Moment hierarchy for the spin-1/2 XY model on the J₁–J₂ face-centred cubic lattice, J = (1, 0.4)

Spins 1/2 with Pauli matrices X, Y, Z sit on the infinite J₁–J₂ face-centred cubic lattice. Its 3D cell has one site (A), and A(1,0,0) is A shifted by (1,0,0) cells. Each cell's nine bonds form two symmetry classes:
class 1, J₁ = 1: A–A(1,0,0), A–A(0,1,0), A–A(0,0,1), A–A(1,−1,0), A–A(1,0,1), A–A(0,1,1) (first neighbours, making a connected net)
class 2, J₂ = 0.4: A–A(1,1,1), A–A(1,−1,1), A–A(1,−1,−1) (second neighbours, making separate nets)
H = Σ J (XᵢXⱼ + YᵢYⱼ) counts each bond once. Bound the ground-state energy per site, e.

Bounds and proved ranges are rounded outwards (lower ends down, upper ends up). Gaps and percentages come from the printed numbers.

Let t₁, t₂ be the means of ⟨XX + YY⟩ over each class. Then e = 6t₁ + 1.2 t₂. Averaged over spin rotations about z, a bond has ⟨XX⟩ = ⟨YY⟩ = t/2. Squares give a first bound. Products are symmetrized, so that anticommuting strings cancel, and a string outside H is bounded by ±1.
Call A site 0 and A(1,0,0), A(−1,0,0), A(0,1,0), A(0,−1,0), A(0,0,1), A(0,0,−1), A(1,−1,0), A(−1,1,0), A(1,0,1), A(−1,0,−1), A(0,1,1), A(0,−1,−1), A(1,1,1), A(1,−1,1), A(1,−1,−1), A(−1,1,1), A(−1,1,−1), A(−1,−1,−1) sites 1 to 18, with T₁ = X₀X₁+X₀X₂+X₀X₃+X₀X₄+X₀X₅+X₀X₆+X₀X₇+X₀X₈+X₀X₉+X₀X₁₀+X₀X₁₁+X₀X₁₂+Y₀Y₁+Y₀Y₂+Y₀Y₃+Y₀Y₄+Y₀Y₅+Y₀Y₆+Y₀Y₇+Y₀Y₈+Y₀Y₉+Y₀Y₁₀+Y₀Y₁₁+Y₀Y₁₂ and T₂ = X₀X₁₃+X₀X₁₄+X₀X₁₅+X₀X₁₆+X₀X₁₇+X₀X₁₈+Y₀Y₁₃+Y₀Y₁₄+Y₀Y₁₅+Y₀Y₁₆+Y₀Y₁₇+Y₀Y₁₈. For V = 12.4 + T₁ + 0.3 T₂,
  0 ≤ V² = 153.76 + 24.8 T₁ + 7.44 T₂ + T₁² + 0.6 T₁T₂ + 0.09 T₂².
On average T₁ = 12t₁, T₂ = 6t₂, T₁² ≤ 168 + 48t₁ + 24t₂, T₁T₂ ≤ 96 + 24t₁ and T₂² ≤ 84, so 360t₁ + 68.64 t₂ ≥ −386.92.
Multiplying by 1/60 gives e ≥ −6.44867 + R, with the remainder R = 0.056 t₂. Since t₂ ≥ −2, R ≥ −0.112. So e ≥ −6.5607.

Any state bounds e from above. These repeat a unit along the given cell vectors, perhaps with commuting or disjoint gates on top, so that interval arithmetic can evaluate them on the infinite lattice.
optimized unit | repeated by | e ≤
four unentangled spins | (1,1,1) (1,0,2) (1,−1,−1) | −1.6 + 10⁻⁶
four spins with 36 commuting gates exp(−iθSᶻSᶻ), one a bond, in local axes | (1,1,1) (1,0,2) (1,−1,−1) | −1.9040
one 8-site cluster | (2,0,0) (1,0,2) (1,−2,0) | −1.7528
one 8-site cluster joined by two 4-site gates | (2,0,0) (1,0,2) (1,−2,0) | −1.8375

The matrix ⟨P†Q⟩ over any list of operators is positive semidefinite in every state. A ground state averaged over symmetries keeps its energy, so entries can be equated under translations and 48 point operations, and many vanish or coincide by spin symmetries and time reversal. Optimizing over the remaining entries, or moments, is a semidefinite program, whose dual certificate is verified in interval arithmetic. The list is centred on A, with 1 included, and reach is the sum of an operator's sites' distances from the centre, in bonds. For example, with A, A(1,0,0), A(1,1,1), A(−1,0,0) as sites 0 to 3, the matrix's real part includes
P \ Q | X₀ | X₁ | X₂ | iZ₀Y₂ | iZ₀Y₃
X₀ | 1 | (1/2)t₁ | (1/2)t₂ | (1/2)t₂ | (1/2)t₁
X₁ | (1/2)t₁ | 1 | (1/2)t₁ | 0 | 0
X₂ | (1/2)t₂ | (1/2)t₁ | 1 | −⟨Z₀Z₂⟩ | 0
iZ₀Y₂ | (1/2)t₂ | 0 | −⟨Z₀Z₂⟩ | 1 | ⟨Y₂Y₃⟩
iZ₀Y₃ | (1/2)t₁ | 0 | 0 | ⟨Y₂Y₃⟩ | 1

rung | operators added (how many) | moments | e ≥ | relative gap to −1.9040 | uncertified t₁, t₂ | seconds
1 | X, Y, Z to reach 1 (57); H's own bond strings to reach 1 (36) | 12 | −2.6049 | 37% | −0.46, 0.14 | <0.1
2 | X, Y, Z to reach 2 (255); H's own bond strings to reach 2 (156) | 133 | −2.6049 | 37% | −0.46, 0.14 | 0.3
3 | other Pauli strings on bonds to reach 2 (546) | 415 | −2.2305 | 17% | −0.40, 0.12 | 2
4 | X, Y, Z to reach 3 (693) | 481 | −2.1772 | 14% | −0.39, 0.12 | 7

Starting from rung 3's −2.2305, each group of operators is either dropped or extended by one shell:
operators | e ≥ if dropped | next reach (how many) | moments | e ≥ if extended
X, Y, Z | −2.5809 | 3 (693) | 481 | −2.1772
H's own bond strings | −2.2305 | not run | – | –
other Pauli strings on bonds | −2.6049 | not run | – | –
Dropping other Pauli strings on bonds costs most, 0.3744 or 115% of that rung's gap.

Rung 4 raises the −6.5607 worked out above to −2.1772, with a separate certificate that isn't printed. So −2.1772 ≤ e ≤ −1.9040, which is 0.3040 to 0.5772 below the unentangled state's −1.6. Minimizing and maximizing a mean under rung 3 and e ≤ −1.9040 bounds it too.
symmetry-averaged mean | rung 4, uncertified | best trial state | proved range
t₁ | −0.387 | −0.376 | −0.432 to −0.158
t₂ | 0.119 | 0.293 | −0.796 to 0.561
XX on A–A(1,1,0) (2 steps) | 0.167 | not run | −0.006 to 0.252
XX on A–A(2,0,0) (2 steps) | −0.100 | not run | −0.263 to 0.450
XX on A–A(1,1,−1) (3 steps) | −0.365 | not run | −0.816 to 0.557
XX on A–A(2,1,0) (3 steps) | 0.069 | not run | −0.233 to 0.272

At other values of J₂, rung 3 and a state with commuting gates, its repeating unit and angles chosen afresh for each row, give these bounds, beside the rung's uncertified means:
J₂ | e ≥ | e ≤ | relative gap | t₁ | t₂ | XX on A–A(1,1,0)
−0.2 | −3.0434 | −2.8603 | 6.4% | −0.41 | 0.95 | −0.12
0 | −2.5860 | −2.2890 | 13% | −0.43 | 0.44 | 0.14
0.2 | −2.3707 | −2.0888 | 13% | −0.43 | 0.30 | 0.18
0.6 | −2.3822 | −2.0815 | 14% | −0.17 | −0.75 | 0.07
0.8 | −2.9302 | −2.6635 | 10% | −0.09 | −1.00 | 0.03
1.2 | −4.1887 | −3.8744 | 8.1% | −0.05 | −1.08 | 0.01